Ising model on the cation lattice of the Th₃P₄ structure type, with J₁, J₂, J₃, J₄, J₅ and J₆

The infinite cation lattice of the Th₃P₄ structure type has sites (1,0,−2), (−2,1,0), (2,3,0), (0,−2,1), (3,0,2), (0,2,3), repeated with periods (4,4,4), (4,−4,4) and (−4,4,4), with metric R² = x² + y² + z². Each site has a spin σ = ±1, and H = Σ J σᵢσⱼ, counting each pair once, with couplings labelled by symmetry class.

class | R² | example | pairs per site
1 | 14 | (−2,1,0) to (0,−2,1) | 4
2 | 20 | (−2,1,0) to (2,3,0) | 2
3 | 30 | (−2,1,0) to (3,0,2) | 4
4 | 46 | (6,1,0) to (0,−2,1) | 4
5 | 48 | (1,0,−2) to (−3,4,2) | 4
6 | 52 | (2,−5,0) to (−2,1,0) | 2

Bound the ground-state energy per site, E₀, for (J₁, J₂, J₃, J₄, J₅, J₆) = (6, −5, −1, 1, 3, −3), (20, −17, 20, 12, 14, −8), (5, −5, 2, 1, 1, 1) and (4, −1, 2, −1, 1, −1).

With spatial averages C = ⟨σᵢσⱼ⟩, the energy per site is E = 4J₁C₁ + 2J₂C₂ + 4J₃C₃ + 4J₄C₄ + 4J₅C₅ + 2J₆C₆. An inequality that holds in every state of a small cluster can be averaged over all the cluster's symmetry images. That makes it a linear constraint on these moments in any configuration, periodic or not. Below, a, b, c, … are the values on a cluster's sites, in order, and brackets give the classes of their pairs. Each step adds a constraint that the last optimum violates, and minimizes E again. The steps were picked from a wider search, with the final certificate known.

For (6, −5, −1, 1, 3, −3), E = 24C₁ − 10C₂ − 4C₃ + 4C₄ + 12C₅ − 6C₆. Term by term, E ≥ −60 at the moments (C₁, C₂, C₃, C₄, C₅, C₆) = (−1, 1, 1, −1, −1, 1).
On the triangle a (1,0,−2), b (−2,1,0), c (−3,4,2) [ab, bc in class 1; ac in 5], ⟨(a+b+c)²⟩ = 3 + 4C₁ + 2C₅ ≥ 1, as the sum is odd, so L₁ = 1 + 2C₁ + C₅ ≥ 0. It was −2 at the last optimum; now linear programming gives E ≥ −36 at (−1, 1, 1, −1, 1, 1).
On the triangle a (1,0,−2), b (2,−5,0), c (−2,1,0) [ac in 1; ab in 3; bc in 6], (a−b+c)² ≥ 1 gives L₂ = 1 + C₁ − C₃ − C₆ ≥ 0. It was −2; now E ≥ −32 at (0, 1, 0, −1, −1, 1).
On (−2,1,0), (2,3,0), (2,−3,4) [ab in 2; ac in 5; bc in 6], (a−b+c)² ≥ 1 gives L₃ = 1 − C₂ + C₅ − C₆ ≥ 0. It was −2; now E ≥ −28 at (−1, 1, −1, −1, 1, 1).
On (1,0,−2), (−2,1,0), (0,−2,1) [all pairs in class 1], (a+b+c)² ≥ 1 gives L₄ = 1 + 3C₁ ≥ 0. It was −2, but (−1/3, 1, 1, −1, −1/3, −1/3) still reaches −28.
On (−2,1,0), (2,3,0), (−2,−1,4) [ab, ac in 2; bc in 5], (b+c−a)² ≥ 1 gives L₅ = 1 − 2C₂ + C₅ ≥ 0. It was −4/3; now E ≥ −68/3 at (−1/3, 1/3, 1/3, −1, −1/3, 1/3).
On (4,−2,−1), (−2,1,0), (0,2,3) [bc in 1; ab in 4; ac in 5], (a+b+c)² ≥ 1 gives L₆ = 1 + C₁ + C₄ + C₅ ≥ 0. It was −2/3; now E ≥ −20 at (−1/3, 1/3, 1/3, −1/3, −1/3, 1/3).
On a (6,1,0), b (2,3,0), c (0,−2,1), d (3,0,2), e (2,−3,4) [ad, bd, cd, ce, de in 1; ab in 2; bc in 3; ac in 4; ae in 5; be in 6], ⟨(a−b+c+d+e)²⟩ = 5 + 6C₁ − 2C₂ − 2C₃ + 2C₄ + 2C₅ − 2C₆ ≥ 1, so L₇ = 2 + 3C₁ − C₂ − C₃ + C₄ + C₅ − C₆ ≥ 0. It was −2/3; now E ≥ −52/3 at (−1/3, 1/3, 1/3, 1/3, −1/3, 1/3).
On a (1,0,−2), b (−1,4,−2), c (−2,1,0), d (3,0,2), e (−3,4,2) [ac, bc, ce in 1; ab, ad, be in 2; cd in 3; ae, bd in 5; de in 6], ⟨(a−b+c−d+e)²⟩ = 5 + 2C₁ − 6C₂ − 2C₃ + 4C₅ − 2C₆ ≥ 1, so L₈ = 2 + C₁ − 3C₂ − C₃ + 2C₅ − C₆ ≥ 0. It was −2/3, but (−1/3, 1/3, −1/3, −1/3, −1/3, 1/3) still reaches −52/3.
On a (4,2,−3), b (1,0,−2), c (−2,1,0), d (2,3,0), e (0,−2,1) [ab, ad, bc, bd, be, ce in 1; cd in 2; de in 3; ac in 4; ae in 5], ⟨(a+b+c+d+e)²⟩ = 5 + 12C₁ + 2C₂ + 2C₃ + 2C₄ + 2C₅ ≥ 1, so L₉ = 2 + 6C₁ + C₂ + C₃ + C₄ + C₅ ≥ 0. It was −2/3; now E ≥ −148/9 at (−1/3, 1/9, 1/9, 1/9, −1/3, 5/9).
The certificate is E + 148/9 = 2L₁ + (2/3)L₃ + (4/9)L₄ + (8/3)L₇ + (8/3)L₈ + (4/3)L₉, in which no term is negative. From above, a search of periodic cells suggests σ = −1 only where z ≡ 0, 1, 5 mod 6 (18-site cell). Per cell 48 of 72, 16 of 36, 32 of 72, 32 of 72, 48 of 72 and 8 of 36 pairs are antiparallel, which matches the optimum, so E₀ = −148/9.
Relative to the ordering energy (a uniformly random configuration’s energy minus this one’s), 148/9, the gap went 265%, 119%, 95%, 70%, 70%, 38%, 22%, 5.4%, 5.4%, 0, and dropping one constraint reopens it to 5.4% (L₁), 0.77% (L₃), 5.4% (L₇), 5.4% (L₈) or 5.4% (L₉). Dropping just L₄ costs nothing. For general couplings the multipliers are 2J₂ − 4J₃ − 4J₄ + 4J₅ on L₁, (2J₂ + 4J₃ − 8J₄ − 8J₆)/3 on L₃, (12J₁ − 2J₂ − 4J₃ − 40J₄ − 24J₅ − 10J₆)/9 on L₄, (2J₂ − 8J₃ + 4J₄ − 2J₆)/3 on L₇, (4J₃ + 4J₄ + 4J₆ − 4J₂)/3 on L₈ and (8J₃ + 8J₄ + 2J₆ − 2J₂)/3 on L₉. Varying J₃ alone, the proof holds for −3/2 ≤ J₃ ≤ −1/2.

For (20, −17, 20, 12, 14, −8), E = 80C₁ − 34C₂ + 80C₃ + 48C₄ + 56C₅ − 16C₆. With L₁ to L₉, E ≥ −1426/9 at (−1/9, 5/9, −1, −1, 1/9, 5/9).
On (−2,1,0), (0,−2,1), (3,0,2) [ab, bc in 1; ac in 3], (a+b+c)² ≥ 1 gives L₁₀ = 1 + 2C₁ + C₃ ≥ 0. It was −2/9; now E ≥ −153 at (0, 1/2, −1, −1, 0, 1/2).
On (−2,1,0), (3,0,2), (2,5,4) [ab, bc in 3; ac in 5], (a+b+c)² ≥ 1 gives L₁₁ = 1 + 2C₃ + C₅ ≥ 0. It was −1; now E ≥ −654/5 at (−1/5, 3/5, −3/5, −1, 1/5, 3/5).
On (−2,1,0), (0,6,1), (3,0,2) [ab, ac in 3; bc in 4], (a+b+c)² ≥ 1 gives L₁₂ = 1 + 2C₃ + C₄ ≥ 0. It was −6/5; now E ≥ −483/5 at (−1/5, 3/10, −3/10, −2/5, −2/5, 3/10).
On a (−4,2,−3), b (1,0,−2), c (2,3,0), d (0,−2,1), e (−3,4,2) [bc, bd in 1; ab, ae, cd, ce in 3; ac, de in 4; ad, be in 5], ⟨(a+b+c+d+e)²⟩ = 5 + 4C₁ + 8C₃ + 4C₄ + 4C₅ ≥ 1, so L₁₃ = 1 + C₁ + 2C₃ + C₄ + C₅ ≥ 0. It was −3/5; now E ≥ −84 at (−1/3, 2/3, −1/3, −1/3, 1/3, 2/3).
The certificate is E + 84 = (32/3)L₃ + 11L₄ + 9L₅ + (16/3)L₇ + (35/3)L₁₂ + 31L₁₃. Take σ = −1 only where y ≡ 1, 2, 3, 5, 7 mod 8 (12-site cell). Per cell 32 of 48, 4 of 24, 32 of 48, 32 of 48, 16 of 48 and 4 of 24 pairs are antiparallel, which matches the optimum, so E₀ = −84.
Relative to the ordering energy, 84, the gap went 89%, 82%, 56%, 15%, 0, and dropping one constraint reopens it to 0.31% (L₃), 1.9% (L₇), 7.1% (L₁₂) or 15% (L₁₃). Dropping just L₄ or L₅ costs nothing. The simpler choice of σ = +1 only where z ≡ 1 mod 2 (6-site cell) has moments (−1/3, 1, −1/3, −1/3, 1, 1), so the certificate's nonzero term is L₁₃ = 2/3, and it lies 31·(2/3) = 62/3 above the lower bound.

For (5, −5, 2, 1, 1, 1), E = 20C₁ − 10C₂ + 8C₃ + 4C₄ + 4C₅ + 2C₆. With L₁ to L₁₃, E ≥ −56/3 at (−1/3, 1, −1/3, −1/3, 1, −1).
On (2,−5,0), (6,1,0), (0,−2,1) [ac in 1; bc in 4; ab in 6], (a+b+c)² ≥ 1 gives L₁₄ = 1 + C₁ + C₄ + C₆ ≥ 0. It was −2/3; now E ≥ −52/3 at (−1/3, 1, −1/3, −1/3, 1, −1/3).
On the sites of L₃, (b+c−a)² ≥ 1 gives L₁₅ = 1 − C₂ − C₅ + C₆ ≥ 0. It was −4/3; now E ≥ −16 at (−1/3, 2/3, −1/3, −1/3, 1/3, 0).
On a (2,−5,0), b (−2,1,0), c (0,−2,1), d (−3,−4,2), e (3,0,2) [ac, bc, cd, ce in 1; ad, ae, bd, be in 3; ab, de in 6], ⟨(a+b+c+d+e)²⟩ = 5 + 8C₁ + 8C₃ + 4C₆ ≥ 1, so L₁₆ = 1 + 2C₁ + 2C₃ + C₆ ≥ 0. It was −1/3, but (−1/3, 2/3, −1/6, −2/3, 1/3, 0) still reaches −16.
On (6,1,0), (0,−2,1), (3,0,2) [ac, bc in 1; ab in 4], (a+b+c)² ≥ 1 gives L₁₇ = 1 + 2C₁ + C₄ ≥ 0. It was −1/3; now E ≥ −140/9 at (−1/3, 7/9, −1/3, −1/3, 5/9, 1/3).
The certificate is E + 140/9 = (44/9)L₄ + (14/3)L₅ + (8/3)L₁₂ + (2/3)L₁₅ + (4/3)L₁₆ + (4/3)L₁₇. Take σ = −1 only where z ≡ 0, 1, 3, 4, 8, 11 mod 12 (18-site cell). Per cell 48 of 72, 4 of 36, 48 of 72, 48 of 72, 16 of 72 and 12 of 36 pairs are antiparallel, which matches the optimum, so E₀ = −140/9.
Relative to the ordering energy, 140/9, the gap went 20%, 11%, 2.9%, 2.9%, 0, and dropping one constraint reopens it to 8.0% (L₅), 0.52% (L₁₂), 2.9% (L₁₅), 2.9% (L₁₆) or 2.9% (L₁₇). Dropping just L₄ costs nothing. As C₅ = 5/9 − (8/9)L₄ + (1/3)L₅ − (2/3)L₁₂ − (2/3)L₁₅ + (2/3)L₁₆ + (2/3)L₁₇, any configuration within ε of E₀ has 5/9 − ε ≤ C₅ ≤ 5/9 + (1/2)ε.

For (4, −1, 2, −1, 1, −1), E = 16C₁ − 2C₂ + 8C₃ − 4C₄ + 4C₅ − 2C₆. With L₁ to L₁₇, E ≥ −44/3 at (−1/3, 1/3, −1/3, 1, −1/3, 1/3).
On (6,1,0), (2,3,0), (0,2,3) [bc in 1; ab in 2; ac in 4], (b+c−a)² ≥ 1 gives L₁₈ = 1 + C₁ − C₂ − C₄ ≥ 0. It was −2/3, but (−1/3, −1/3, −1/3, 1, −1/3, 1) still reaches −44/3.
On the sites of L₁₄, (a−b+c)² ≥ 1 gives L₁₉ = 1 + C₁ − C₄ − C₆ ≥ 0. It was −4/3; now E ≥ −12 at (−1/3, 1/3, −1/3, 1/3, −1/3, 1/3).
On a (4,2,−3), b (−1,4,−2), c (2,3,0), d (0,−2,1), e (3,0,2) [ac, bc, ce, de in 1; ab, ae, cd in 3; bd in 4; ad, be in 5], ⟨(a+b+c+d+e)²⟩ = 5 + 8C₁ + 6C₃ + 2C₄ + 4C₅ ≥ 1, so L₂₀ = 2 + 4C₁ + 3C₃ + C₄ + 2C₅ ≥ 0. It was −2/3; now E ≥ −11 at (−1/4, 0, −1/4, 3/4, −1/2, 0).
On a (4,2,−3), b (1,0,−2), c (2,3,0), d (0,−2,1), e (3,0,2) [ab, ac, bc, bd, ce, de in 1; be in 2; ae, cd in 3; ad in 5], ⟨(a+b+c+d+e)²⟩ = 5 + 12C₁ + 2C₂ + 4C₃ + 2C₅ ≥ 1, so L₂₁ = 2 + 6C₁ + C₂ + 2C₃ + C₅ ≥ 0. It was −1/2; now E ≥ −32/3 at (−2/9, 1/3, −4/9, 4/9, −1/9, 1/3).
On (6,1,0), (2,3,0), (0,−2,1) [ab in 2; bc in 3; ac in 4], (b+c−a)² ≥ 1 gives L₂₂ = 1 − C₂ + C₃ − C₄ ≥ 0. It was −2/9; now E ≥ −52/5 at (−1/5, 1/5, −1/5, 3/5, −3/5, 1/5).
On a (1,0,−2), b (−1,4,−2), c (4,−2,−1), d (−2,1,0), e (2,3,0), f (0,−2,1), g (3,0,2), k (0,2,3), l (−2,−1,4), add these lines, whose means follow the arrows:
  2(eg + ek + gk) + ac + bd + be + cg + fl + kl → 12C₁
  −(ab + ag + cf + de + dl + fk) → −6C₂
  2(bk + ce + gl) → 6C₃
  −(al + bf + cd) → −3C₄
  2(bg + ck + el) → 6C₅
Over 2⁹ states the least sum is −9, so L₂₃ = 3 + 4C₁ − 2C₂ + 2C₃ − C₄ + 2C₅ ≥ 0. It was −2/5; now E ≥ −92/9 at (−1/3, 5/9, −1/3, 1/9, 1/9, 5/9).
The certificate is E + 92/9 = (2/9)L₄ + 2L₁₉ + (2/3)L₂₀ + (4/3)L₂₁ + 2L₂₂ + (2/3)L₂₃. Take σ = −1 only where z ≡ 0, 2 mod 6 (18-site cell). Per cell 48 of 72, 8 of 36, 48 of 72, 32 of 72, 32 of 72 and 8 of 36 pairs are antiparallel, which matches the optimum, so E₀ = −92/9.
Relative to the ordering energy, 92/9, the gap went 43%, 43%, 17%, 7.6%, 4.3%, 1.7%, 0, and dropping one constraint reopens it to 9.6% (L₁₉), 0.38% (L₂₀), 5.7% (L₂₁), 3.2% (L₂₂) or 1.7% (L₂₃). Dropping just L₄ costs nothing. For general couplings the multipliers are (12J₁ − 16J₂ + 32J₄ − 40J₅ − 10J₆)/9 on L₄, −2J₆ on L₁₉, (4J₃ + 8J₄ − 2J₂ − 4J₅ − 4J₆)/3 on L₂₀, (4J₂ − 8J₄ + 4J₅ + 4J₆)/3 on L₂₁, (8J₃ − 2J₂ − 12J₅)/3 on L₂₂ and (8J₅ + 2J₆ − 4J₃ − 4J₄)/3 on L₂₃. Varying J₅ alone, the proof holds for 3/4 ≤ J₅ ≤ 21/20.

The searches whose results were kept took 0.9 s.